When does a Dirac level dive? Critical couplings of a uniform ball of charge

In the continuum in three dimensions (ħ = c = 1, unit mass), the radial Dirac equations are G′ + κG/r = (1 + E − V)F and F′ − κF/r = (1 − E + V)G. Here V = −ζf, with f = (3 − r²/0.0016)/0.08 for r < 0.04 and 1/r beyond. For κ = −1, 1 and −2, bound the ζ at which the lowest level reaches the lower continuum, E = −1. Errors are relative to that ζ.

Bounds are rounded outwards (lower ones down, upper ones up). Errors come from the printed numbers.

At E = −1, eliminating F leaves the form ∫[(G′ + κG/r)²/(ζf) + (2 − ζf)G²] dr, which is positive until the level dives. Completing the square with any y(r) gives ζ ≥ inf L, where L = (2 + y′ − 2κy/r)/((1 + y²)f). Setting the form to zero for a trial G, with averages in G², gives ζ ≤ (1 + √(1 + PK))/P, with P = ⟨f⟩ and K = ⟨(G′/G + κ/r)²/f⟩. From a simple start, and with coefficients from convex optimization, each step adds the term that does best and can be rounded and proved in interval arithmetic, with near ties going to the shorter formula. A few of the others, picked by rank, are compared with it, using unrounded and uncertified optima. The tables give L at a few radii, the lower bound's error, and the time to round and prove it. Errors are measured from the middle of a validated node count's interval.

Take κ = −1.
1. With y = 1, L = (2 + 2/r)/(2f) ≥ 1.03, tightest at r ≈ 0.039.
2. Adding r/(0.05 + r) removes 79% of the error. That gain would be 94% as large with ln(1 + 100r) and 45% with 1/(0.5 + r). The constant drops out. With y = 1.53r/(0.05 + r), y′ + 2y/r = 30.6(3 + 40r)/(1 + 20r)² and L ≥ 1.238, tightest at r ≈ 0.038 and 0.20.
A node count gives 1.2936 < ζ < 1.2937.
step | L(0.01) | L(0.038) | L(0.094) | L(0.25) | L(0.8) | error | time
1 | 2.75 | 1.04 | 1.09 | 1.25 | 1.80 | 20% | 7 ms
2 | 1.899 | 1.239 | 1.268 | 1.243 | 1.485 | 4.3% | 0.2 s
G = r e^(−12r) has P ≈ 11.2449 and K = ⟨12²/f⟩ ≈ 18.0484, so ζ ≤ 1.359 (5.1%). G = r^(3/2) e^(−11r^(1/3)) has P ≈ 9.60630 and K = ⟨(0.5/r − 11/(3r^(2/3)))²/f⟩ ≈ 13.7468, so ζ ≤ 1.305 (0.88%).

Take κ = 1.
1. With y = −1, L = (2 + 2/r)/(2f) ≥ 1.03, tightest at r ≈ 0.040.
2. Adding 1/r removes 74% of the error. That gain would be 99% as large with r/(0.000025 + r²). With y = −0.3 − 0.045/r, y′ − 2y/r = 0.6/r + 0.135/r² and L ≥ 1.312, tightest at r ≈ 0.035 and 0.19.
3. Adding r e^(−10r) removes 52% of the error. That gain would be 93% as large with r/(0.01 + r²). With y = −0.03 − 0.044/r − 6.2r e^(−10r), y′ − 2y/r = 0.06/r + 0.132/r² + (6.2 + 62r)e^(−10r) and L ≥ 1.363, tightest at r ≈ 0.037, 0.12 and 0.36.
A node count gives 1.4107 < ζ < 1.4108.
step | L(0.01) | L(0.033) | L(0.074) | L(0.19) | L(0.7) | error | time
1 | 2.75 | 1.08 | 1.07 | 1.19 | 1.70 | 27% | 6 ms
2 | 1.600 | 1.320 | 1.410 | 1.312 | 1.936 | 7.0% | 40 ms
3 | 1.720 | 1.377 | 1.386 | 1.381 | 1.665 | 3.4% | 60 ms
G = r² e^(−19r) has P ≈ 9.42269 and K = ⟨(3/r − 19)²/f⟩ ≈ 19.8570, so ζ ≤ 1.57 (11%). G = r^(5/2) e^(−15r^(1/3)) has P ≈ 6.50694 and K = ⟨(3.5/r − 5/r^(2/3))²/f⟩ ≈ 10.4612, so ζ ≤ 1.431 (1.4%).

Take κ = −2.
1. With y = 1, L = (2 + 4/r)/(2f) ≥ 2.03, tightest at r ≈ 0.040.
2. Adding r/(0.0001 + r²) removes 74% of the error. That gain would be 88% as large with 1/(0.02 + r). With y = 1.15 − 0.0188r/(0.0001 + r²), y′ + 4y/r = 4.6/r − 940(1 + 6000r²)/(1 + 10000r²)² and L ≥ 2.196, tightest at r ≈ 0.039 and 0.11.
3. Adding r/√(0.25 + r²) removes 55% of the error. That gain would be 98% as large with e^(−2r). With y = 1.1 − 0.018r/(0.0001 + r²) + 0.6r/√(0.25 + r²), y′ + 4y/r = 4.4/r − 900(1 + 6000r²)/(1 + 10000r²)² + 1.2(5 + 16r²)/(1 + 4r²)^(3/2) and L ≥ 2.227, tightest at r ≈ 0.039 and 0.18.
A node count gives 2.2528 < ζ < 2.2529.
step | L(0.02) | L(0.045) | L(0.095) | L(0.22) | L(0.6) | error | time
1 | 2.94 | 2.04 | 2.10 | 2.22 | 2.60 | 9.9% | 10 ms
2 | 2.616 | 2.209 | 2.197 | 2.242 | 2.534 | 2.5% | 90 ms
3 | 2.641 | 2.241 | 2.234 | 2.227 | 2.256 | 1.1% | 0.1 s
G = r² e^(−26r) has P ≈ 12.7240 and K = ⟨26²/f⟩ ≈ 65.1182, so ζ ≤ 2.343 (4.0%). G = r³ e^(−20r^(1/3)) has P ≈ 9.12324 and K = ⟨(1/r − 20/(3r^(2/3)))²/f⟩ ≈ 42.3144, so ζ ≤ 2.267 (0.63%).

The local and trial bounds alone prove that κ = −1 dives before κ = 1, and prove that κ = 1 dives before κ = −2. With ζ = Z/137, they put the critical charge for κ = −1 between 169.6 and 178.8.